Positive operators on three qubits: is AB + BA ≥ 0?

X, Y, Z are Pauli matrices, and a string is a product of them. Show that A and B are nonnegative, and decide whether AB + BA ≥ 0, as it would be for numbers.
  (a) A = 7 + 4X₁X₂ − 2Y₁Y₂ − X₁X₃; B = 6 + X₁ − 4X₁X₃ + Z₂X₃
  (b) A = 6 − X₁X₂ − 2Y₁Y₂ + 4X₁X₃; B = 10 + X₁ + 4X₁X₃ + 4Z₂X₃
  (c) A = 6 − X₁X₂ − 3Y₁Y₂ + 2X₁X₃; B = 8 + 3X₁ − X₁X₃ − 4Z₂X₃
  (d) A = 4 − X₁X₂ + 2Y₁Y₂ − 2X₁X₃; B = 9 + X₁ + 3X₁X₃ − 4Z₂X₃

Bounds are rounded outwards (lower ones down, upper ones up).

(a) A sum Σ aP of mutually anticommuting strings squares to Σ a², so it is at least −√(Σ a²). Splitting the terms into such groups,
  −2Y₁Y₂ − X₁X₃ ≥ −√(4 + 1) = −√5
  4X₁X₂ ≥ −4
and A ≥ 3 − √5 ≥ 0.76. Likewise
  X₁ − 4X₁X₃ + Z₂X₃ ≥ −6 (term by term)
and B ≥ 0. If A and B commuted, that would settle it. But AB − BA = −8iX₁Y₂X₃ + 4iZ₁Y₂ − 16iZ₁Y₂X₃ − 4iY₁X₂X₃.

Anticommuting pairs drop out of the symmetric product: AB + BA = 92 + 8X₂ − 32X₂X₃ + 48X₁X₂ − 24Y₁Y₂ − 2X₃ − 2X₁Z₂ − 68X₁X₃ + 14X₁ + 14Z₂X₃. The question is whether M = AB + BA = 92 + 2H is nonnegative, where H = 4X₂ − 16X₂X₃ + 24X₁X₂ − 12Y₁Y₂ − X₃ − X₁Z₂ − 34X₁X₃ + 7X₁ + 7Z₂X₃.

Take these blocks side by side (unnormalized, with Z = 1 on ↑):
  4|↑↑⟩ + |↑↓⟩ − 3|↓↑⟩ − 2|↓↓⟩ on sites 1 and 2, with ⟨X₁⟩ = −14/15, ⟨X₂⟩ = ⟨Z₂⟩ = 2/3, ⟨X₁X₂⟩ = −11/15, ⟨X₁Z₂⟩ = −2/3, ⟨Y₁Y₂⟩ = 1/3
  |↑⟩ − |↓⟩ on site 3, with ⟨X₃⟩ = −1
A term's mean is the product of its parts' means in the blocks. This gives ⟨H⟩ = 4·(2/3) − 16·(2/3)·(−1) + 24·(−11/15) − 12·(1/3) + 1 + 2/3 − 34·(−14/15)·(−1) + 7·(−14/15) + 7·(2/3)·(−1) = −743/15 ≤ −49.5333. Then ⟨M⟩ = 92 + 2·(−743/15) = −106/15 ≤ −7.0666, so the inequality is false. M's least eigenvalue (uncertified) is about −7.449.

(b) Grouping the terms,
  −2Y₁Y₂ + 4X₁X₃ ≥ −√(4 + 16) = −2√5
  −X₁X₂ ≥ −1
and A ≥ 5 − 2√5 ≥ 0.52. Likewise
  X₁ + 4X₁X₃ + 4Z₂X₃ ≥ −9 (term by term)
and B ≥ 1. But AB − BA = 8iX₁Y₂X₃ + 4iZ₁Y₂ + 16iZ₁Y₂X₃ − 16iY₁X₂X₃.

Now AB + BA = 152 − 2X₂ − 8X₂X₃ − 20X₁X₂ − 40Y₁Y₂ + 8X₃ + 32X₁Z₂ + 128X₁X₃ + 12X₁ + 48Z₂X₃. The question is whether M = AB + BA = 152 + 2H is nonnegative, where H = −X₂ − 4X₂X₃ − 10X₁X₂ − 20Y₁Y₂ + 4X₃ + 16X₁Z₂ + 64X₁X₃ + 6X₁ + 24Z₂X₃.

Take the state:
  |↑↑↑⟩ + |↑↑↓⟩ − 5|↑↓↑⟩ − 5|↑↓↓⟩ − 2|↓↑↑⟩ − 2|↓↑↓⟩ + 4|↓↓↑⟩ + 4|↓↓↓⟩ on sites 1, 2 and 3, with ⟨X₁⟩ = ⟨X₁X₃⟩ = −22/23, ⟨X₂⟩ = ⟨X₂X₃⟩ = −13/23, ⟨X₃⟩ = 1, ⟨X₁X₂⟩ = 14/23, ⟨X₁Z₂⟩ = 18/23, ⟨Y₁Y₂⟩ = 6/23, ⟨Z₂X₃⟩ = −18/23
This gives ⟨H⟩ = 13/23 − 4·(−13/23) − 10·(14/23) − 20·(6/23) + 4 + 16·(18/23) + 64·(−22/23) + 6·(−22/23) + 24·(−18/23) = −1787/23 ≤ −77.6956. Then ⟨M⟩ = 152 + 2·(−1787/23) = −78/23 ≤ −3.3913, so the inequality is false. M's least eigenvalue is about −3.657.

(c) Grouping the terms,
  −3Y₁Y₂ + 2X₁X₃ ≥ −√(9 + 4) = −√13
  −X₁X₂ ≥ −1
and A ≥ 5 − √13 ≥ 1.39. Likewise
  3X₁ − X₁X₃ − 4Z₂X₃ ≥ −8 (term by term)
and B ≥ 0. But AB − BA = −8iX₁Y₂X₃ + 18iZ₁Y₂ − 6iZ₁Y₂X₃ + 24iY₁X₂X₃.

Now AB + BA = 92 − 6X₂ + 2X₂X₃ − 16X₁X₂ − 48Y₁Y₂ + 12X₃ − 16X₁Z₂ + 20X₁X₃ + 36X₁ − 48Z₂X₃. The question is whether M = AB + BA = 92 + 2H is nonnegative, where H = −3X₂ + X₂X₃ − 8X₁X₂ − 24Y₁Y₂ + 6X₃ − 8X₁Z₂ + 10X₁X₃ + 18X₁ − 24Z₂X₃.

Take these blocks side by side:
  |↑↑⟩ + 5|↑↓⟩ + 2|↓↑⟩ − 4|↓↓⟩ on sites 1 and 2, with ⟨X₁⟩ = ⟨Z₂⟩ = −18/23, ⟨X₂⟩ = −3/23, ⟨X₁X₂⟩ = 6/23, ⟨X₁Z₂⟩ = 22/23, ⟨Y₁Y₂⟩ = 14/23
  |↑⟩ − |↓⟩ on site 3, with ⟨X₃⟩ = −1
This gives ⟨H⟩ = −3·(−3/23) + (−3/23)·(−1) − 8·(6/23) − 24·(14/23) + 6·(−1) − 8·(22/23) + 10·(−18/23)·(−1) + 18·(−18/23) − 24·(−18/23)·(−1) = −1262/23 ≤ −54.8695. Then ⟨M⟩ = 92 + 2·(−1262/23) = −408/23 ≤ −17.7391, so the inequality is false. M's least eigenvalue is about −17.997.

(d) Grouping the terms,
  2Y₁Y₂ − 2X₁X₃ ≥ −√(4 + 4) = −2√2
  −X₁X₂ ≥ −1
and A ≥ 3 − 2√2 ≥ 0.17. Likewise
  X₁ + 3X₁X₃ − 4Z₂X₃ ≥ −8 (term by term)
and B ≥ 1. But AB − BA = −8iX₁Y₂X₃ − 4iZ₁Y₂ − 12iZ₁Y₂X₃ − 16iY₁X₂X₃.

Now AB + BA = 60 − 2X₂ − 6X₂X₃ − 18X₁X₂ + 36Y₁Y₂ − 4X₃ + 16X₁Z₂ − 12X₁X₃ + 8X₁ − 32Z₂X₃. The question is whether M = AB + BA = 60 + 2H is nonnegative, where H = −X₂ − 3X₂X₃ − 9X₁X₂ + 18Y₁Y₂ − 2X₃ + 8X₁Z₂ − 6X₁X₃ + 4X₁ − 16Z₂X₃.

Take these blocks side by side:
  7|↑↑⟩ + 2|↑↓⟩ − 2|↓↑⟩ + 4|↓↓⟩ on sites 1 and 2, with ⟨X₁⟩ = −12/73, ⟨X₂⟩ = 12/73, ⟨Z₂⟩ = 33/73, ⟨X₁X₂⟩ = 48/73, ⟨X₁Z₂⟩ = −44/73, ⟨Y₁Y₂⟩ = −64/73
  |↑⟩ + |↓⟩ on site 3, with ⟨X₃⟩ = 1
This gives ⟨H⟩ = −12/73 − 3·(12/73) − 9·(48/73) + 18·(−64/73) − 2 + 8·(−44/73) − 6·(−12/73) + 4·(−12/73) − 16·(33/73) = −2634/73 ≤ −36.0821. Then ⟨M⟩ = 60 + 2·(−2634/73) = −888/73 ≤ −12.1643, so the inequality is false. M's least eigenvalue is about −12.325.